The fourth gap of the optical superlattice 4 cos 2x + 6 cos 6x + 15 cos 8x

An atom on the infinite line has H = −d²/dx² + V with V = 4 cos 2x + 6 cos 6x + 15 cos 8x, of period π, in recoil units. Bound the gap between bands 4 and 5.

Bounds are rounded outwards (lower ones down, upper ones up). Percentages, and bounds on the gap for this V, come from the printed numbers.

V is even, so by Floquet theory gap n lies between the levels aₙ and bₙ that grow out of cos nx and sin nx. Here they are a₄ and b₄, of period π. Subdividing the period proves V ≥ v = −16.9, against −25 from the amplitudes alone.

a₄ is the third level among 1, cos 2x, cos 4x, …, where
V × 1 = 4 cos 2x + 6 cos 6x + 15 cos 8x
V cos 2x = 2 + 5 cos 4x + 7.5 cos 6x + 3 cos 8x + 7.5 cos 10x
V cos 4x = 5 cos 2x + 7.5 cos 4x + 2 cos 6x + 3 cos 10x + 7.5 cos 12x
V cos 6x = 3 + 7.5 cos 2x + 2 cos 4x + 2 cos 8x + 3 cos 12x + 7.5 cos 14x
Twice the mean of f(H − E)g, for f and g up to cos 6x, is the matrix

  [−2E, 4, 0, 6]
  [4, 4 − E, 5, 7.5]
  [0, 5, 23.5 − E, 2]
  [6, 7.5, 2, 36 − E]

At E = 23.8 its pivots in Gaussian elimination (exact in sign) are −47.6, −19.5, 0.984 and −0.465. As three are negative, min–max gives a₄ < 23.8. On the omitted waves H − E ≥ q² + v − E, where q ≥ 8 is the wave number. So the Schur complement is at least the matrix minus Σ uuᵀ/(q² + v − E), with u each wave's column of couplings. For the lower bound take E = 23:

omitted | u | denominator
cos 8x | (15, 3, 0, 2) | 64 − 16.9 − 23 = 24.1
cos 10x | (0, 7.5, 3, 0) | 100 − 16.9 − 23 = 60.1
cos 12x | (0, 0, 7.5, 3) | 144 − 16.9 − 23 = 104.1
cos 14x | (0, 0, 0, 7.5) | 196 − 16.9 − 23 = 156.1

The entries that change are
(1, 1): −46 − 225/24.1 ≈ −55.336
(1, 2): 4 − 45/24.1 ≈ 2.133
(1, 4): 6 − 30/24.1 ≈ 4.755
(2, 2): −19 − 9/24.1 − 56.25/60.1 ≈ −20.309
(2, 3): 5 − 22.5/60.1 ≈ 4.626
(2, 4): 7.5 − 6/24.1 ≈ 7.251
(3, 3): 0.5 − 9/60.1 − 56.25/104.1 ≈ −0.190
(3, 4): 2 − 22.5/104.1 ≈ 1.784
(4, 4): 13 − 4/24.1 − 9/104.1 − 56.25/156.1 ≈ 12.387

The pivots become −55.3, −20.2, 0.868 and 1.54. As only two are negative, a₄ ≥ 23.

b₄ is the second level among sin 2x, sin 4x, sin 6x, …, where
V sin 2x = −sin 4x − 7.5 sin 6x + 3 sin 8x + 7.5 sin 10x
V sin 4x = −sin 2x − 7.5 sin 4x + 2 sin 6x + 3 sin 10x + 7.5 sin 12x
V sin 6x = −7.5 sin 2x + 2 sin 4x + 2 sin 8x + 3 sin 12x + 7.5 sin 14x
V sin 8x = 3 sin 2x + 2 sin 6x + 2 sin 10x + 3 sin 14x + 7.5 sin 16x
Up to sin 8x the matrix is

  [4 − E, −1, −7.5, 3]
  [−1, 8.5 − E, 2, 0]
  [−7.5, 2, 36 − E, 2]
  [3, 0, 2, 64 − E]

At E = 8.4 its pivots are −4.40, 0.327, −1.55 and 69.9. As two are negative, b₄ < 8.4. For the lower bound take E = 7.8:

omitted | u | denominator
sin 10x | (7.5, 3, 0, 2) | 100 − 16.9 − 7.8 = 75.3
sin 12x | (0, 7.5, 3, 0) | 144 − 16.9 − 7.8 = 119.3
sin 14x | (0, 0, 7.5, 3) | 196 − 16.9 − 7.8 = 171.3
sin 16x | (0, 0, 0, 7.5) | 256 − 16.9 − 7.8 = 231.3

The entries that change are
(1, 1): −3.8 − 56.25/75.3 ≈ −4.5470
(1, 2): −1 − 22.5/75.3 ≈ −1.2988
(1, 4): 3 − 15/75.3 ≈ 2.8008
(2, 2): 0.7 − 9/75.3 − 56.25/119.3 ≈ 0.1090
(2, 3): 2 − 22.5/119.3 ≈ 1.8114
(2, 4): 0 − 6/75.3 ≈ −0.0797
(3, 3): 28.2 − 9/119.3 − 56.25/171.3 ≈ 27.7962
(3, 4): 2 − 22.5/171.3 ≈ 1.8687
(4, 4): 56.2 − 4/75.3 − 9/171.3 − 56.25/231.3 ≈ 55.8511

The pivots become −4.55, 0.480, 7.60 and 53.3. As only one is negative, b₄ ≥ 7.8.

So 14.6 ≤ a₄ − b₄ ≤ 16. With other numbers of waves in each sector:

waves | b₄ | a₄ | uncertainty/gap | time
3 | [7.88, 8.39] | [19.0, 24.8] | 41% | 2 ms
4 | [7.88, 8.39] | [23.07, 23.78] | 8.0% | 2 ms
5 | [7.89, 8.33] | [23.07, 23.78] | 7.5% | 2 ms
6 | [7.9493, 7.9537] | [23.14, 23.57] | 2.8% | 2 ms
7 | [7.94967, 7.95042] | [23.201, 23.223] | 0.15% | 2 ms
8 | [7.94967, 7.95042] | [23.2033, 23.2049] | 0.015% | 2 ms
9 | [7.94969, 7.95008] | [23.2033, 23.2048] | 0.012% | 2 ms
10 | [7.9497120, 7.9497148] | [23.20343, 23.20383] | 0.0026% | 2 ms
11 | [7.94971216, 7.94971242] | [23.203451, 23.203466] | 0.00010% | 3 ms

The gap therefore lies in [15.25373858, 15.25375384]. Against a₄ ≈ 23.2035, the upper bound from four waves, 23.7741, is 0.5706 too high and the lower one, 23.0795, is 0.1240 too low. Using the smallest denominator throughout would leave it 1.8507 too low. Aronszajn's projection of V − v on the same waves leaves it 0.0982 too low.

Perturbatively, a₄ − b₄ is about twice the amplitude for scattering from wave number −4 to 4. Keeping only forward steps:
−4 → −2 → 0 → 2 → 4: 2×2×2×2/(12×16×12) ≈ 0.00694
−4 → −2 → 4: 2×3/12 ≈ 0.500
−4 → 2 → 4: 3×2/12 ≈ 0.500
−4 → 4: 7.5
Twice their sum is about 17.0, which is 1.11 times the true value.

Changing one amplitude:

amplitude of cos 8x | a₄ − b₄
−15 | [−11.2, −11.1]
0 | [1.75, 1.76]
7.5 | [8.43, 8.44]
15 | [15.2, 15.3]
30 | [29.1, 29.2]
45 | [42.8, 42.9]

The change of sign proves that gap 4 closes for some amplitude between −15 and 0.